Zero-point energy of ⁸⁵Rb¹⁹F from local energies

The ¹Σ⁺ state of ⁸⁵Rb¹⁹F, not rotating, is modelled in cm⁻¹ on the whole line by

H = −1.835 d²/dx² + V, V = 18560y² − 1000y³ + 1600y⁴, y = 1 − e⁻ˣ < 1.

Here x = 1.3(r − 2.344) for a bond length r in Å, and the reduced mass 15.525 u gives the kinetic coefficient K = 1.835. V was fitted to CCSD(T)/def2-TZVPP energies from 2.08 to 2.79 Å (rms error 2 cm⁻¹ about its unrounded minimum) and made to keep a single well outside that range; the rounded numbers define H.

Enclose the lowest eigenvalue E₀, and test the spectroscopic formulas for ⁸⁵Rb¹⁹F against it. All claims are about this model, not about experiment.

Bounds, including any figure marked "at least", are rounded outwards (lower ones down, upper ones up). Slacks and percentages come from the printed numbers.

Expanding, V = 18560(x² − 1.054x³ + 0.7504x⁴ + …). Perturbation theory then gives levels Y₀₀ + ωₑ(v + ½) − ωₑxₑ(v + ½)², with ωₑ = 2√(1.835·18560) = 369.094026, ωₑxₑ = 1.756006 and Dunham's constant Y₀₀ = 0.070514.

A Morse curve D(y − η)² has levels (2v + 1)√(KD)(1 − η) − K(v + ½)². With D = 18403.7 and η = 0, V minus that curve is about 156.3y² − 1000y³ + 1600y⁴, which is at least 0 (lowest at y = 0.000). So

E₀ ≥ √(1.835·18403.7) − 1.835/4 ≥ 183.30.

For A = d/dx + W(y), H = K A†A + U with U = V − KW² + K(1 − y)dW/dy, so E₀ ≥ min U. A linear W repeats the Morse comparison. A term wy² in W would cancel the −1000y³ at w ≈ −2.71, and keeps U bounded below for |w| < √(1600/1.835) = 29.5. Take

W = −0.5269 + 100.63y − 2.7y²,
U ≈ 184.1466 + 0.0255y − 17.25y² − 2.857y³ + 1587y⁴.

U has minima 184.0990 at y = −0.073 and 184.1005 at y = 0.074, so E₀ ≥ 184.098. That removes 91% of the Morse bound's slack. It is still 0.080 under the best upper bound below, 184.1778776. In an uncertified grid solution the discarded K⟨A†A⟩ accounts for 8.5×10⁻⁵ cm⁻¹, and the rest is the mean of U above the bound.

From above, take φ = exp(−100.16x − 100.7e⁻ˣ). Integrating by parts, 201.4⟨yⁿ⁺¹⟩ = (1.08 − n)⟨yⁿ⟩ + n⟨yⁿ⁻¹⟩, so ⟨y⟩ = 0.005362, ⟨y²⟩ = 0.0049673734, ⟨y³⟩ = 3.0561×10⁻⁵ and ⟨y⁴⟩ = 7.37013×10⁻⁵. The kinetic energy is 1.835·100.16/2, and

E₀ ≤ ⟨H⟩ ≈ 91.896800 + 92.194450 − 0.030561 + 0.117922, at most 184.17862.

The local energy Hφ/φ ≈ 184.249 + 14.78y − 47.8y² − 1000y³ + 1600y⁴ has variance σ² = 0.87395. Also V ≥ 18400y², which puts E₁ above 547.1. Temple's inequality, E₀ ≥ ⟨H⟩ − σ²/(E₁ − ⟨H⟩), then lowers ⟨H⟩ by 0.87395/(547.1 − 184.17862) ≈ 0.002408, to E₀ ≥ 184.17620.

Now multiply φ by a polynomial F(y). Any positive ψ gives Barta's bound E₀ ≥ min Hψ/ψ, which is the factorization with W = −ψ′/ψ; a linear program chooses F for it. Temple's bound uses the F of lowest energy (Ritz's). Each slack is the distance below 184.1778776, relative to the anharmonic shift |E₀ − ωₑ/2| = 0.369.

degree ≤ | Barta | slack | Temple | slack | Ritz (upper) | time
0 | 154.60 | 8020% | 184.17620 | 0.45% | 184.17862 | 200 ms
2 | 182.74 | 390% | 184.1762 | 0.45% | 184.17860 | 400 ms
4 | 184.116 | 17% | 184.1778770 | 0.00016% | 184.1778777 | 500 ms
6 | 184.17756 | 0.086% | 184.1778775 | 2.7×10⁻⁵% | 184.1778776 | 800 ms
8 | 184.177858 | 0.0053% | 184.1778775 | 2.7×10⁻⁵% | 184.1778776 | 1.1 s

Barta's certificate for degree ≤ 4 is F = 1 − 0.0131y + 0.033y² + 0.926y³ + 0.42y⁴. Its local energy dips to 184.1161 at y = −0.060 and 184.1169 at y = 0.056, while φ has an rms width of 0.070 in y. Sturm's theorem shows that neither F nor (H − 184.116)(Fφ)/φ has a root with y ≤ 1.

Barta's bound passes Temple's for φ alone at degree 6. For ⁸⁵Rb¹⁹F the best enclosure is 184.1778775 ≤ E₀ ≤ 184.1778776 cm⁻¹. Hence ωₑ/2 = 184.547 is too high by at least 0.36, ωₑ/2 − ωₑxₑ/4 = 184.1080 is too low by at least 0.069 and ωₑ/2 − ωₑxₑ/4 + Y₀₀ = 184.178526 is too high by at least 0.00064.

Gaps and ratios use the printed bounds unless stated. Intermediate decimals and uncertified values are each rounded from full precision. The final lower bound is the table's at degree 6, and the worked certificates are lower rungs.